Choosing moments to bound the energy of a seven-site cluster with 11 bonds in the extended Hubbard model

The seven sites have one orbital each, and the 11 bonds are 1–2–3–4–5, 6–7, 1–3, 2–4, 2–5, 3–5, 3–6 and 3–7. The Hamiltonian is H = −t Σ hᵢⱼ + U Σ nᵢ↑nᵢ↓ + V Σ (nᵢ − 1)(nⱼ − 1), where hᵢⱼ = Σσ (c†ᵢσ cⱼσ + h.c.) hops along a bond. Here t = 1, U = 4 and V = 1.5 on the bonds, so energies are in units of t.

E₀ is the lowest energy of this finite lattice model with seven electrons. Which of nine families of constraints raise a lower bound on it most cheaply?

Bounds are rounded outwards (lower ones down, upper ones up). Unless stated otherwise, gaps and percentages come from the printed numbers.

The one-electron levels are −3.556, −1.347, −0.332, 1 (twice), 1.301 and 1.934, so seven free electrons leave an open shell, with one in the two orbitals at 1, at a total of −9.47. With the interaction, the best determinant found gives E₀ ≤ −4.9749, and a Lanczos vector of spin 1/2 over 1225 determinants gives E₀ ≤ −5.5065. Their difference, 0.5316, serves as the correlation energy.

A ground state chosen with total Sᶻ = ½ makes the matrix ⟨A†B⟩ positive semidefinite for A, B in any list of operators, and has ⟨A†(Σnᵢ − 7)⟩ = ⟨A†(Sᶻ − ½)⟩ = 0, so the least ⟨H⟩ under these conditions is a lower bound. The first list has 1, cᵢσ, nᵢ, nᵢ↑nᵢ↓, cᵢ↑cᵢ↓, the spins Sᵢ and their adjoints. Averaging over the four permutations of the sites that preserve H leaves 165 unknown moments, and the bound is −9.0851. No state has the optimal moments found. They make site 3 empty, single and double with probabilities p₀ = 0.000, p₁ = 1.000 and p₂ = 0.000, for which Cauchy–Schwarz limits √(⟨h₁₃⟩² + ⟨h₂₃⟩² + ⟨h₃₄⟩² + ⟨h₃₅⟩² + ⟨h₃₆⟩² + ⟨h₃₇⟩²) to √(8p₁)(√p₀ + √p₂) = 0.00, yet they have √(0.894² + 0.704² + 0.431² + 0.431² + 0.886² + 0.886²) = 1.80.

At site 4 the equations of motion are
  [c₄↑, H] = −c₂↑ − c₃↑ − c₅↑ + 4n₄↓c₄↑ + φc₄↑,
  [n₄↓c₄↑, H] = 4n₄↓c₄↑ + φn₄↓c₄↑ − (n₄↓c₂↑ − S⁻₄c₂↓ + c†₂↓c₄↑c₄↓) − (n₄↓c₃↑ − S⁻₄c₃↓ + c†₃↓c₄↑c₄↓) − (n₄↓c₅↑ − S⁻₄c₅↓ + c†₅↓c₄↑c₄↓),
where φ = 1.5(n₂ − 1) + 1.5(n₃ − 1) + 1.5(n₅ − 1) is the potential of the other sites.
They suggest some of these nine candidates, each taken together with adjoints, spin-rotated images and i ↔ j:
- Hubbard operators: nᵢ↓cᵢ↑ on the 7 sites
- bond hops: c†ᵢσ cⱼσ′ on the 11 bonds
- spin-dressed electrons: Sᶻᵢcⱼ↑ + S⁻ᵢcⱼ↓ on the 11 bonds
- charge-dressed electrons: nᵢcⱼ↑ on the 11 bonds
- electron triples: cᵢ↑cᵢ↓cⱼ↑ on the 11 bonds
- spin-dressed Hubbard operators: Sᶻᵢ(nⱼ↓ − ½)cⱼ↑ + S⁻ᵢ(nⱼ↑ − ½)cⱼ↓ on the 11 bonds
- distant charge dressings: nᵢcₖ↑ on the 10 pairs i, k two bonds apart
- distant pair dressings: c†ₖ↓cᵢ↑cᵢ↓ on the 10 pairs i, k two bonds apart
- three-site density matrices: ρ ⪰ 0 on the 18 connected triples

Each round tries every candidate left. The table gives the share of the remaining gap that it closes, and in brackets the moments that it adds. Of those that close at least 2% and a third of the round's largest share, the best per added moment is kept. A row ends when its family is kept. We stop after six rounds. Figures for sets whose bounds aren't printed use unrounded values.

candidate | round 1 | round 2 | round 3 | round 4 | round 5 | round 6
Hubbard operators | 56% (68)
bond hops | 83% (416) | 62% (388)
spin-dressed electrons | <0.1% (348) | 32% (383) | 36% (281)
charge-dressed electrons | 54% (309) | 49% (323) | 13% (245) | 43% (412)
electron triples | 0% (315) | 21% (283) | 14% (204) | 15% (194) | 8% (194) | 9% (194)
spin-dressed Hubbard operators | <0.1% (394) | 12% (383) | 10% (383) | 21% (491) | 28% (712) | 31% (865)
distant charge dressings | 19% (196) | 31% (228) | 4% (180) | 12% (400) | 16% (349)
distant pair dressings | 10% (175) | 8% (227) | 1% (199) | 2% (395) | 7% (554) | 12% (568)
three-site density matrices | 74% (1511) | 65% (1443) | 51% (1209) | 42% (1042) | 36% (883) | 33% (873)

round | added | moments | largest block | seconds for the kept set | E₀ ≥ | gap/correlation energy
1 | Hubbard operators | 233 | 14 | 0.1 | −7.0664 | 293%
2 | bond hops | 621 | 42 | 0.4 | −6.1006 | 112%
3 | spin-dressed electrons | 902 | 42 | 1 | −5.8847 | 71%
4 | charge-dressed electrons | 1314 | 42 | 2.5 | −5.7238 | 41%
5 | distant charge dressings | 1663 | 42 | 4.9 | −5.6897 | 34%
6 | three-site density matrices | 2536 | 42 | 16 | −5.6288 | 23%

The spin-dressed electrons work together with the Hubbard operators: they raise the bound by under 0.001 in round 1, but by 0.496 in round 2. Once the bond hops are in, the gain from charge-dressed electrons falls from 0.760 to 0.074. Leaving one family out of the final set multiplies its gap by 1.59 (Hubbard operators), 1.09 (bond hops), 1.75 (spin-dressed electrons), 1.66 (charge-dressed electrons), 1.14 (distant charge dressings) and 1.50 (three-site density matrices).

Here are some uncertified moments of the optima found, beside the symmetry-averaged trial state's. Some spin correlations are left out.

moment | round 1 | round 2 | round 6 | trial state
⟨n₁⟩ | 1.138 | 1.130 | 1.165 | 1.317
⟨n₂⟩ | 0.891 | 0.882 | 0.885 | 0.716
⟨n₃⟩ | 0.799 | 0.776 | 0.819 | 0.688
⟨n₄⟩ | 1.053 | 1.070 | 1.061 | 1.230
⟨n₆⟩ | 1.033 | 1.036 | 1.004 | 0.910
⟨n₁↑n₁↓⟩ | 0.210 | 0.192 | 0.232 | 0.348
⟨n₂↑n₂↓⟩ | 0.115 | 0.093 | 0.117 | 0.089
⟨n₃↑n₃↓⟩ | 0.106 | 0.089 | 0.120 | 0.096
⟨n₄↑n₄↓⟩ | 0.110 | 0.132 | 0.160 | 0.252
⟨n₆↑n₆↓⟩ | 0.119 | 0.133 | 0.134 | 0.108
⟨h₁₂⟩ | 1.152 | 1.118 | 1.133 | 1.071
⟨h₁₃⟩ | 0.765 | 0.774 | 0.762 | 0.753
⟨h₂₃⟩ | 0.750 | 0.684 | 0.698 | 1.056
⟨h₂₄⟩ | 0.619 | 0.592 | 0.532 | 0.604
⟨h₃₄⟩ | 0.535 | 0.550 | 0.512 | 0.588
⟨S₁·S₂⟩ | – | – | −0.251 | −0.154
⟨S₁·S₃⟩ | – | – | −0.109 | −0.060
⟨S₂·S₃⟩ | – | – | −0.062 | −0.152
⟨S₂·S₄⟩ | – | – | −0.033 | −0.023

The mean occupations per one-electron orbital, each rounded on its own, are:

level | round 1 | round 2 | round 6 | trial state
−3.556 | 1.992 | 1.958 | 1.968 | 1.977
−1.347 | 1.931 | 1.879 | 1.843 | 1.868
−0.332 | 1.683 | 1.636 | 1.720 | 1.841
1.000 | 0.569 | 0.614 | 0.523 | 0.551
1.301 | 0.198 | 0.229 | 0.274 | 0.071
1.934 | 0.057 | 0.070 | 0.148 | 0.142

With the multipliers checked in interval arithmetic, the families kept give −5.6288 ≤ E₀ ≤ −5.5065. For other values of V, here is the bracket with the first list and Hubbard operators, and the share of it that one more family closes.

V | 0 | 0.5 | 1 | 2 | 4
E₀ ≤ | −4.310 | −4.647 | −5.022 | −6.176 | −10.259
E₀ ≥ | −5.579 | −6.003 | −6.491 | −7.760 | −12.044
bond hops | 42% | 49% | 55% | 73% | 93%
spin-dressed electrons | 72% | 60% | 45% | 21% | 6%
charge-dressed electrons | 21% | 30% | 39% | 61% | 86%
electron triples | 0% | 13% | 19% | 19% | 6%
spin-dressed Hubbard operators | 20% | 17% | 14% | 10% | 4%
distant charge dressings | 1% | 11% | 21% | 42% | 48%
distant pair dressings | 1% | 5% | 7% | 8% | 1%
three-site density matrices | 64% | 65% | 65% | 68% | 73%